Two qubits with Heisenberg exchange, and two modes with transverse and quadrature coupling

With Pauli matrices X, Y, Z and untruncated oscillators a and b, in units of a's quantum,
H = 0.5(Z₁ + Z₂) + 0.25(X₁X₂ + Y₁Y₂ + Z₁Z₂) + a†a + b†b + 0.3X₂(a + a†) + [0.6iY₁b† + h.c.].
Bound the ground energy E from below, by sums of squares and by constraints on the ground state's moments.

Bounds are rounded outwards (lower ones down, upper ones up). Gaps and percentages come from the printed numbers, unless stated otherwise.

H is real and commutes with Z₁Z₂(−1)^(a†a + b†b). A Ritz state with up to 8 quanta gives E ≤ −1.09601320, which is S ≈ 0.346 below the uncoupled level at −0.750. Dropping the squares A†A with A = 0.3X₂ + a and A†A with A = 0.6iY₁ + b leaves −0.45 + 0.5(Z₁ + Z₂) + 0.25(X₁X₂ + Y₁Y₂ + Z₁Z₂), so E ≥ −1.2000, a gap of 0.30 S.

Any other squares A†A may be dropped too, if what remains acts on the qubits alone. Letting A combine a, a†, b, b† and qubit operators of the same symmetry gives −1.1222, closing 75% of that gap. Further terms in A, the best pair first, with the runners-up in brackets:
Z₁Z₂b and Z₁Z₂b†: −1.1021, 94% closed (in their place, the pair with Z₁b would reach about −1.1072 and that with Z₁Z₂a −1.1089).
Z₂b and Z₂b†: −1.0994, 97% closed (in their place, the pair with Z₁b would reach about −1.1003 and that with Y₁Y₂b −1.1010).
Z₂a and Z₂a†: −1.0985, 98% closed (in their place, the pair with iY₁X₂b would reach about −1.0989 and that with X₁X₂b −1.0990).
iY₁X₂b and iY₁X₂b†: −1.0976, 98% closed (in their place, the pair with X₁X₂b would reach about −1.0981 and that with iX₁Y₂b −1.0981).

Pruned and rounded, such a certificate is H = R + Σ Qᵢⱼvᵢ†vⱼ, with Q positive semidefinite and given by its lower triangle:
v = (X₂, iY₂, X₁Z₂, iY₁Z₂, a, a†, b, Z₁Z₂b, Z₁Z₂b†),
Q = [0.196; −0.125, 0.118; −0.074, 0.133, 0.411; 0.117, −0.11, −0.125, 0.104; 0.259, −0.036, 0.02, 0.034, 0.986; 0.041, −0.036, −0.02, 0.034, 0, 0.014; 0, 0, 0, 0, 0, 0, 0.001; 0.048, 0.052, 0.55, −0.049, −0.017, 0.026, 0, 0.973; 0.048, −0.052, −0.05, 0.049, −0.026, 0.017, 0, 0, 0.026].
Expanding reproduces H's terms with oscillators, for example:
X₂a: 0.259 + 0.041 = 0.3
iY₁b: −0.55 − 0.05 = −0.6
a†a: 0.986 + 0.014 = 1
b†b: 0.001 + 0.973 + 0.026 = 1
iY₂a: 0.036 − 0.036 = 0
X₁b: −0.049 + 0.049 = 0
X₁Z₂a: 0.02 − 0.02 = 0
iY₁Z₂a: −0.034 + 0.034 = 0
Z₁X₂b: 0.052 − 0.052 = 0
iZ₁Y₂b: −0.048 + 0.048 = 0
What remains is R = −0.869 + 0.25(Z₁ + Z₂) − 0.016(X₁X₂ − Y₁Y₂) + 0.25Z₁Z₂, whose lowest eigenvalue gives E ≥ −1.121. This short version closes 76% of the first gap.

Allowing every A that is linear in the oscillators is the same as minimizing ⟨H⟩ over moments of degree 2 with all ⟨A†A⟩ ≥ 0, and gives −1.0975. An eigenstate also has ⟨[H, O]⟩ = 0, which that optimum violates. Of the most violated cases, these four gain most, with shares from unrounded bounds:
[H, iY₁X₂b²] = 1.2X₂b − 0.5(Z₁b² − Z₂b²) + X₁X₂b² − Y₁Y₂b² − 2iY₁X₂b² has the mean −0.021. Imposed alone, it closes 3.5% of what is left.
[H, iY₁b] = 0.6 + X₁b − iY₁b + 0.5(X₁Z₂b − Z₁X₂b) has the mean −0.0074. Imposed alone, it closes 3.0% of what is left.
[H, iY₁Z₂b] = 0.6Z₂ + 0.5(X₁b − X₂b) + X₁Z₂b − iY₁Z₂b + 0.6(Y₁Y₂ab + Y₁Y₂a†b) has the mean 0.0078. Imposed alone, it closes 2.8% of what is left.
[H, iZ₁Y₂b] = −0.6iX₁Y₂ − 0.5(X₁b − X₂b) + Z₁X₂b − iZ₁Y₂b − 0.6(Z₁Z₂ab + Z₁Z₂a†b) + 1.2i(X₁Y₂b² − X₁Y₂b†b) has the mean −0.0082. Imposed alone, it closes 1.4% of what is left.
A ground state has ⟨O†[H, O]⟩ ≥ 0 as well, since O cannot lower its energy. The cases that limit the fourth moments are
O = a²: ⟨0.6X₂a†²a + 2a†²a²⟩ ≤ 0.
O = ab: ⟨0.6iY₁a†b†a + 0.3X₂a†b†b + 2a†b†ab⟩ ≤ 0.
O = b²: ⟨1.2iY₁b†²b + 2b†²b²⟩ ≤ 0.

In the table O runs over the products whose commutator fits the degree, and ⟨Oᵢ†[H, Oⱼ]⟩ is a positive matrix.
constraints | moments | lower bound | gap/S | time
degree 2: squares | 65 | −1.0975 | 0.0043 | 20 ms
and [H, O] | 65 | −1.09643 | 0.0012 | 30 ms
and O†[H, O] | 65 | −1.09630 | 8.3e-4 | 60 ms
degree 4: squares alone | 291 | −1.0975 | 0.0043 | 0.2 s
and O†[H, O] for O = a², ab, b² | 291 | −1.0960222 | 2.6e-5 | 0.2 s
and [H, O] | 291 | −1.0960143 | 3.2e-6 | 0.2 s
and O†[H, O] | 291 | −1.09601322* | 5.8e-8 | 1 s
*Proved, but the solver was too inaccurate to tell whether these constraints give more.
Squares of degree 4 alone gain nothing, as their quartic terms cannot cancel. The solver's residuals are bounded with the ground state's ‖aᵏψ‖ ≤ 0.3ᵏ and ‖bᵏψ‖ ≤ 0.6ᵏ, which follow from taking those powers for O. Maximizing ⟨H⟩ under the last row's constraints gives E ≤ −1.0960131 with no trial state.

With ⟨H⟩ held below the Ritz bound, the sixth row encloses these moments of the equal mixture of ground states:
moment | first row's optimum (uncertified) | proved
⟨Z₁⟩ | −0.652 | [−0.6486, −0.6483]
⟨Z₂⟩ | −0.887 | [−0.8861, −0.8859]
⟨X₁X₂⟩ | −0.065 | [−0.0673, −0.0671]
⟨Y₁Y₂⟩ | −0.182 | [−0.1861, −0.1858]
⟨Z₁Z₂⟩ | 0.560 | [0.5561, 0.5565]
⟨X₂a⟩ | −0.198 | [−0.1960, −0.1959]
⟨iY₁b⟩ | 0.500 | [0.4941, 0.4942]
⟨a²⟩ | 0.059 | [0.0587, 0.0588]
⟨a†a⟩ | 0.043 | [0.0420, 0.0421]